The scattering length of the finite-range potential (1 − r)² in the s wave, bounded by its Born series

In the continuum in three dimensions, H = −∇² + g v(r) (ħ = 1, mass ½), with v(r) = (1 − r)² for r < 1 and v = 0 beyond. At zero energy and ℓ = 0 the radial function R approaches 1 − a/r. How tightly do N Born terms confine a at g = −9.6 and g = 100, and what changes with ℓ = 1?

Bounds are rounded outwards (lower ones down, upper ones up), as is the limit on the eigenvalues x, but coefficients in formulas go to the nearest. Percentages, except shares of μ, come from the printed numbers.

Expand R = Σ(−g)ⁿfₙ from the free solution f₀ = 1. Later orders are bounded and solve −fₙ₊₁″ − 2fₙ₊₁′/r = v fₙ with fₙ₊₁′(1) = −fₙ₊₁(1). Then a = m₀g − m₁g² + m₂g³ − …, with mₙ = fₙ₊₁(1).

v f₀ = 1 − 2r + r²
f₁ = 1/12 − r²/6 + r³/6 − r⁴/20
m₀ = 1/30 ≈ 0.03333333
v f₁ = 1/12 − r/6 − r²/12 + r³/2 − 11r⁴/20 + 4r⁵/15 − r⁶/20
f₂ = 11/2016 − r²/72 + r³/72 + r⁴/240 − r⁵/60 + 11r⁶/840 − r⁷/210 + r⁸/1440
m₁ = 1/504 ≈ 0.001984127
v f₂ = 11/2016 − 11r/1008 − 17r²/2016 + r³/24 − 3r⁴/80 − r⁵/90 + 17r⁶/336 − r⁷/21 + 47r⁸/2016 − 31r⁹/5040 + r¹⁰/1440
f₃ = 13/38016 − 11r²/12096 + 11r³/12096 + 17r⁴/40320 − r⁵/720 + r⁶/1120 + r⁷/5040 − 17r⁸/24192 + r⁹/1890 − 47r¹⁰/221760 + 31r¹¹/665280 − r¹²/224640
m₂ = 53/432432 ≈ 0.0001225626
v f₃ = 13/38016 − 13r/19008 − 151r²/266112 + 11r³/4032 − 31r⁴/13440 − r⁵/756 + 11r⁶/2688 − r⁷/336 − 5r⁸/24192 + 43r⁹/20160 − 25r¹⁰/12672 + 19r¹¹/19008 − 17r¹²/54912 + r¹³/18018 − r¹⁴/224640
f₄ = 9509/447068160 − 13r²/228096 + 13r³/228096 + 151r⁴/5322240 − 11r⁵/120960 + 31r⁶/564480 + r⁷/42336 − 11r⁸/193536 + r⁹/30240 + r¹⁰/532224 − 43r¹¹/2661120 + 25r¹²/1976832 − 19r¹³/3459456 + 17r¹⁴/11531520 − r¹⁵/4324320 + r¹⁶/61102080
m₃ = 3613/475009920 ≈ 7.606157×10⁻⁶
m₄ = 7523/15926803200, m₅ ≈ 2.933615×10⁻⁸, m₆ ≈ 1.822008×10⁻⁹

These are moments of a positive measure μ on the eigenvalues x of the Birman–Schwinger kernel K = √v (−∇²)⁻¹ √v, and a = ∫ g dμ/(1 + gx). Here Tr K = 1/12 ≈ 0.083333, which exceeds each x, so 0 < x < 1/12. For g > −12, Jensen's inequality for dμ shows that (g/30)/(1 + 5g/84) is below a for repulsion and above it for attraction. For x dμ it gives a ≤ g/30 − (g²/504)/(1 + 53g/858). For (1 − 12x)dμ, whose mean is (m₁ − 12m₂)/(m₀ − 12m₁) = 185/3432, it gives a ≥ (286g/10605)/(1 + 185g/3432) + (9g/1414)/(1 + g/12). With m₀m₂ − m₁² = 1/6726720, m₀m₃ − m₁m₂ = 1919/185253868800 and m₁m₃ − m₂² ≈ 6.9985×10⁻¹¹, the two-point Gauss rule sharpens the first formula to (g/30 + 979g²/2891700)/(1 + 1919g/27540 + 0.000470768g²). Decimals are shown rounded, while these formulas, the Born sums and the bounds use unrounded ones. The tables use such rules for N moments, fixing nodes at the ends of the range as needed (Radau, Lobatto), and gaps are relative to a as found by direct integration.

At g = −9.6 the sector has no bound state, since 9.6 < 12:
N | Born sum | lower | upper | gap
1 | −0.3200 | −1.600 | −0.320 | 166%
2 | −0.5029 | −1.235 | −0.746 | 63%
3 | −0.6113 | −0.843 | −0.7692 | 9.6%
4 | −0.6759 | −0.7782 | −0.771253 | 0.90%
5 | −0.7144 | −0.77139 | −0.77128131 | 0.014%
6 | −0.7374 | −0.7712851 | −0.7712820793 | 0.00039%
Direct integration (uncertified) gives −0.7712820857, so the four-term sum misses by 12% and the Gauss rule by 0.0038%.

At g = 100 the series diverges, its radius being below m₀/m₁ ≈ 16.80:
N | Born sum | lower | upper | gap
1 | 3.333 | 0.357 | 3.34 | 560%
2 | −16.51 | 0.479 | 1.208 | 137%
3 | 106.1 | 0.490 | 0.569 | 15%
4 | −654.6 | 0.5300 | 0.562 | 6.0%
5 | 4069 | 0.5303 | 0.53275 | 0.46%
6 | −25270 | 0.532191 | 0.53268 | 0.092%
7 | 156900 | 0.532195 | 0.5322251 | 0.0057%
Direct integration (uncertified) gives 0.5322213, so the upper bound has 93% of the slack at N = 4. The hard sphere's a ≤ 1 beats the upper bound up to N = 2.

With ℓ = 1, R approaches r − a/r², R/r = Σ(−g)ⁿfₙ, f₀ = 1 and −fₙ₊₁″ − 4fₙ₊₁′/r = v fₙ with fₙ₊₁′(1) = −3fₙ₊₁(1):
v f₀ = 1 − 2r + r²
f₁ = 1/36 − r²/10 + r³/9 − r⁴/28
m₀ = 1/315 ≈ 0.003174603
v f₁ = 1/36 − r/18 − 13r²/180 + 14r³/45 − 451r⁴/1260 + 23r⁵/126 − r⁶/28
f₂ = 527/1058400 − r²/360 + r³/324 + 13r⁴/5040 − 7r⁵/900 + 451r⁶/68040 − 23r⁷/8820 + r⁸/2464
m₁ = 13/374220 ≈ 0.00003473892
m₂ ≈ 4.512252×10⁻⁷, m₃ ≈ 6.123375×10⁻⁹
Now Tr K = 1/36 ≈ 0.027778 and Tr K² = 89/396900 ≈ 0.00022424, so 0 < x < 1/66. For g > −66, (11375g/8112582)/(1 + 44321g/7882875) + 0.00177246g/(1 + g/66) ≤ a ≤ g/315 − (13g²/374220)/(1 + 48403g/3726450). At g = −9.6 that is −0.0341405 ≤ a ≤ −0.0341338, around the integrated −0.034136869, a gap of 0.020% instead of 9.6%. The Gauss rule (g/315 + 0.0000182144g²)/(1 + 0.0166803g + 0.0000403925g²) gives a ≤ −0.034136834. Numerically, the largest x is 1/72.25 instead of 1/16.10, and its share of μ 72% instead of 95%.